The three lowest ³D° levels of He, with the repulsion screened at κ = 0.06

Two electrons move in continuous space around a fixed nucleus of charge 2. In atomic units,
H = p₁²/2 + p₂²/2 − 2/r₁ − 2/r₂ + exp(−0.06r₁₂)/r₁₂.
The ³D° sector has L = 2, odd parity and antisymmetry in the positions of 1 and 2. It has no s orbitals, so its continuum starts at E∞ = −0.5, the 2p energy of He⁺. Enclose its lowest levels E₁ ≤ E₂ ≤ E₃, relative to the binding energies Bₖ = E∞ − Eₖ, taking the bound on E₄ from a homotopy.

Bounds and the final ranges are rounded outwards (lower ends down, upper ends up), but Ritz values along the path to the nearest. Gaps, shortfalls and margins come from the printed numbers, unless stated otherwise.

The start. Dropping exp(−0.06r₁₂)/r₁₂ leaves the hydrogenic H(0), whose lowest ³D° levels are at least −0.72223 (2p3d), −0.62500 (2p4d), −0.58000 (2p5d), −0.55556 (2p6d), −0.54082 (2p7d), −0.53125 (2p8d), −0.52470 (2p9d), −0.52000 (2p10d), −0.51653 (2p11d), −0.51389 (2p12d) and −0.51184 (2p13d).

The homotopy. H(t) = H(0) + t × exp(−0.06r₁₂)/r₁₂ increases with t, so a lower bound on a level holds for all later t. Each step picks a t at which level j is still under the known bound ρ on level j + 1, and bounds level j by Temple's inequality, Eⱼ ≥ ⟨H⟩ − σ²/(ρ − ⟨H⟩), for a function of 179 terms with variance σ². It starts from H(0)'s level 6 less a small allowance, and rounds each bound down:
t | known | ⟨H(t)⟩ | σ² | new
0.845 | E₆ ≥ −0.53126 | −0.531338 | 6.22e-9 | E₅ ≥ −0.53142
1 | E₅ ≥ −0.53142 | −0.538277 | 8.28e-9 | E₄ ≥ −0.53828
So the index falls from 6 to 4, and that level's Ritz value at t = 1 is −0.53828.

The lowest Ritz values along the path, in the homotopy's space of 179 terms:
t | E₁ | E₂ | E₃ | E₄ | E₅
0 | −0.72222 | −0.62500 | −0.58000 | −0.55556 | −0.54082
0.25 | −0.68532 | −0.60766 | −0.57092 | −0.55040 | −0.53767
0.5 | −0.65357 | −0.59275 | −0.56304 | −0.54584 | −0.53483
0.75 | −0.62688 | −0.58018 | −0.55627 | −0.54182 | −0.53225
1 | −0.60507 | −0.56978 | −0.55050 | −0.53828 | −0.52992

Temple and Lehmann. Take the bound on E₄ as ρ = −0.53828. No level lies between E₃ and ρ, so (H − E₃)(H + 0.53828) ≥ 0. Any ψ with ⟨H⟩ < −0.53828 and variance σ² then gives E₃ ≥ ⟨H⟩ − σ²/(−0.53828 − ⟨H⟩). Temple's bound uses the third Rayleigh–Ritz function, and Lehmann's the function that maximizes the right-hand side, among
ψ = [Aw₂P(Ω) + Aw₁P(Ω − 2)] exp(−r₁ − 0.26r₂) + Aw₂P(Ω − 2) exp(−1.5r₁ − 1.5r₂) − (1 ↔ 2),
where wⱼ = xⱼ + iyⱼ, A = w₁z₂ − z₁w₂, and each P(n) is any polynomial of degree n in r₁, r₂, r₁₂ (absent for n < 0). The table gives the Ritz upper bound, that function's variance, the two lower bounds, and the gap from Lehmann to Ritz.
Ω | terms | Ritz | σ² | Temple | Lehmann | gap/B₃ | seconds
1 | 4 | −0.234 | 0.0296 | – | – | – | 0.08
2 | 12 | −0.5499 | 3.38e-4 | −0.579 | −0.563 | 0.26 | 0.2
3 | 28 | −0.5502 | 1.61e-4 | −0.564 | −0.5525 | 0.046 | 0.4
4 | 55 | −0.55047 | 3.38e-5 | −0.5533 | −0.55062 | 0.0030 | 0.8
5 | 96 | −0.550499 | 6.25e-6 | −0.55102 | −0.550538 | 7.7e-4 | 2
6 | 154 | −0.5505031 | 8.60e-7 | −0.550574 | −0.5505076 | 8.9e-5 | 3
Up to Ω = 1 the Ritz value exceeds −0.53828, so no lower bound is given. Interval arithmetic certifies −0.5505076 ≤ E₃ ≤ −0.5505031, and the upper bound gives the scale B₃ ≈ 0.05050.

A certificate of 10 terms:
ψ = (1 + 0.087r₁₂ − 0.022r₂² − 0.011r₂r₁₂ + 0.001r₂³ + 0.00031r₂²r₁₂) Aw₂ exp(−r₁ − 0.26r₂) + (0.08 − 0.015r₂ + 0.0094r₁₂) Aw₁ exp(−r₁ − 0.26r₂) + (1.7r₁₂) Aw₂ exp(−1.5r₁ − 1.5r₂) − (1 ↔ 2)
has ⟨H⟩ ≈ −0.54916 and σ² ≈ 3.82e-5. Subtracting 3.82e-5/0.01088 gives E₃ ≥ −0.5527, which is 0.044 B₃ short of the upper bound. Refitting without each term in turn, with unrounded coefficients, multiplies the shortfall by 3.8, 1.8, 5.9, 1.8, 7.4, 1.6, 1.1, 1.1, 1.1, 1.1.

Uncertified moments of three trial functions for E₃, where a cusp is the mean logarithmic slope of ψ/A at contact:
function | Ritz, Ω = 2 | Lehmann, Ω = 2 | Ritz, Ω = 6
⟨r₁⟩ = ⟨r₂⟩ | 14.05 | 15.10 | 14.13
⟨r₁₂⟩ | 25.73 | 27.82 | 25.93
⟨1/r₁₂⟩ | 0.05734 | 0.03988 | 0.05289
cusp in r₁ (Kato's value: −1) | −0.9987 | −0.9997 | −1.000

Level 2. The lower bound on E₃, rounded down, now serves as ρ = −0.5506, with
ψ = [Aw₂P(Ω) + Aw₁P(Ω − 2)] exp(−r₁ − 0.42r₂) + Aw₂P(Ω − 2) exp(−1.5r₁ − 1.5r₂) − (1 ↔ 2).
Ω | terms | Ritz | σ² | Temple | Lehmann | gap/B₂ | seconds
1 | 4 | −0.55219 | 0.00315 | −2.6 | −0.608 | 0.80 | 0.06
2 | 12 | −0.56821 | 3.57e-4 | −0.589 | −0.5774 | 0.13 | 0.2
3 | 28 | −0.56970 | 3.88e-5 | −0.5718 | −0.57009 | 0.0056 | 0.4
4 | 55 | −0.569782 | 1.42e-6 | −0.569857 | −0.569804 | 3.2e-4 | 0.7
5 | 96 | −0.5697839 | 6.36e-8 | −0.5697873 | −0.5697853 | 2.0e-5 | 2
6 | 154 | −0.569784006 | 2.35e-9 | −0.56978413 | −0.569784075 | 9.9e-7 | 3
So −0.569784075 ≤ E₂ ≤ −0.569784006, and the upper bound gives the scale B₂ ≈ 0.06978.

A certificate of 9 terms:
ψ = (1 + 0.079r₁₂ + 0.011r₂² − 0.034r₁r₂ − 0.0073r₂r₁₂ + 0.033r₁r₁₂ − 0.0022r₂³ + 0.0032r₁r₂² − 0.0031r₁r₂r₁₂) Aw₂ exp(−r₁ − 0.42r₂) − (1 ↔ 2)
has ⟨H⟩ ≈ −0.56944 and σ² ≈ 5.06e-5. Subtracting 5.06e-5/0.01884 gives E₂ ≥ −0.5722, which is 0.035 B₂ short of the upper bound. Refitted without each term in turn, the shortfall grows by factors of 4.4, 1.7, 1.4, 2.2, 1.4, 2.1, 5.3, 1.8, 1.7.

What mattered for E₂. With the space at Ω = 5 restricted in one way at a time, the unrounded bounds lie this far from the unrounded Ritz value at Ω = 6, in units of B₂:
restriction | terms | Ritz above | Lehmann below
full space | 96 | 4.4e-7 | 1.8e-5
without exp(−1.5r₁ − 1.5r₂) | 76 | 4.0e-6 | 2.6e-4
no r₁₂ in P | 41 | 0.0074 | 0.022
even powers of r₁₂ in P | 60 | 4.8e-4 | 0.013
P linear in r₁₂ | 68 | 1.1e-5 | 7.7e-4
P quadratic in r₁₂ | 84 | 5.0e-7 | 2.9e-5
only the factor Aw₂ | 76 | 1.2e-6 | 4.7e-5

Level 1. The lower bound on E₂, rounded down, now serves as ρ = −0.5698, with
ψ = [Aw₂P(Ω) + Aw₁P(Ω − 2)] exp(−r₁ − 0.56r₂) + Aw₂P(Ω − 2) exp(−1.5r₁ − 1.5r₂) − (1 ↔ 2).
Ω | terms | Ritz | σ² | Temple | Lehmann | gap/B₁ | seconds
0 | 1 | −0.588 | 0.00419 | −0.82 | −0.82 | 2.2 | 0.04
1 | 4 | −0.603 | 4.45e-4 | −0.617 | −0.614 | 0.10 | 0.07
2 | 12 | −0.60494 | 5.31e-5 | −0.6065 | −0.60524 | 0.0029 | 0.2
3 | 28 | −0.605060 | 3.95e-6 | −0.60518 | −0.605083 | 2.2e-4 | 0.5
4 | 55 | −0.60506506 | 1.97e-7 | −0.6050707 | −0.6050668 | 1.7e-5 | 0.9
5 | 96 | −0.605065204 | 1.16e-8 | −0.60506554 | −0.60506538 | 1.7e-6 | 2
At Ω = 2, by the unrounded values, Lehmann gives up about 2.3e-4 in ⟨H⟩ to cut σ² from 5.31e-5 to 1.84e-5. So −0.60506538 ≤ E₁ ≤ −0.605065204, and the upper bound gives the scale B₁ ≈ 0.1051.

A certificate of 8 terms:
ψ = (1 + 0.19r₁₂ + 0.035r₂² − 0.028r₁r₂ − 0.015r₂r₁₂ + 0.027r₁r₁₂ − 0.0049r₁₂² + 0.0013r₂²r₁₂) Aw₂ exp(−r₁ − 0.56r₂) − (1 ↔ 2)
has ⟨H⟩ ≈ −0.604919 and σ² ≈ 1.08e-5. Subtracting 1.08e-5/0.035119 gives E₁ ≥ −0.60523, which is 0.0016 B₁ short of the upper bound. Refitted without each term in turn, the shortfall grows by factors of 42, 14, 29, 14, 1.7, 14, 1.7, 2.2.

Where the slack in E₁ is. By quadrature, each range of the larger distance holds these shares of the Ritz function's probability and variance:
max(r₁, r₂) | probability at Ω = 4 | σ² at Ω = 2 | σ² at Ω = 4
below 1 | < 0.1% | 7.0% | 18.2%
1 to 3 | 0.7% | 55.5% | 33.9%
3 to 9 | 54.6% | 24.8% | 34.8%
9 to 20 | 44.2% | 11.7% | 10.3%
above 20 | 0.5% | 1.0% | 2.8%

What the starting level buys:
start at t = 0 | steps in t | E₄ ≥ | margin over E₃'s upper bound, in B₃
E₄ ≥ −0.55556 | none | −0.55556 | too low
E₅ ≥ −0.54082 | 0.81 | −0.54102 | 0.19
E₆ ≥ −0.53126 | 0.845, 1 | −0.53828 | 0.24
E₇ ≥ −0.5247 | 0.87, 1, 1 | −0.53828 | 0.24
E₈ ≥ −0.52 | 0.89, 1, 1, 1 | −0.53828 | 0.24
E₉ ≥ −0.51653 | 0.905, 1, 1, 1, 1 | −0.53828 | 0.24
E₁₀ ≥ −0.51389 | 0.915, 1, 1, 1, 1, 1 | −0.53828 | 0.24
E₁₁ ≥ −0.51184 | 0.92, 1, 1, 1, 1, 1, 1 | −0.53828 | 0.24

What follows. One unit of energy is about 27.211 eV, and the approximate values come from the lower ends. The last 2 columns show how far each lower bound falls short of the best upper one, divided by that level's scale.
k | Bₖ | ≈ Bₖ in eV | H(0) | Lehmann
1 | 0.105065204 to 0.105065380 | 2.86 | 1.1 | 1.7e-6
2 | 0.069784006 to 0.069784075 | 1.90 | 0.79 | 9.9e-7
3 | 0.0505031 to 0.0505076 | 1.37 | 0.58 | 8.9e-5
The fourth ³D° level is bound by at most 0.039.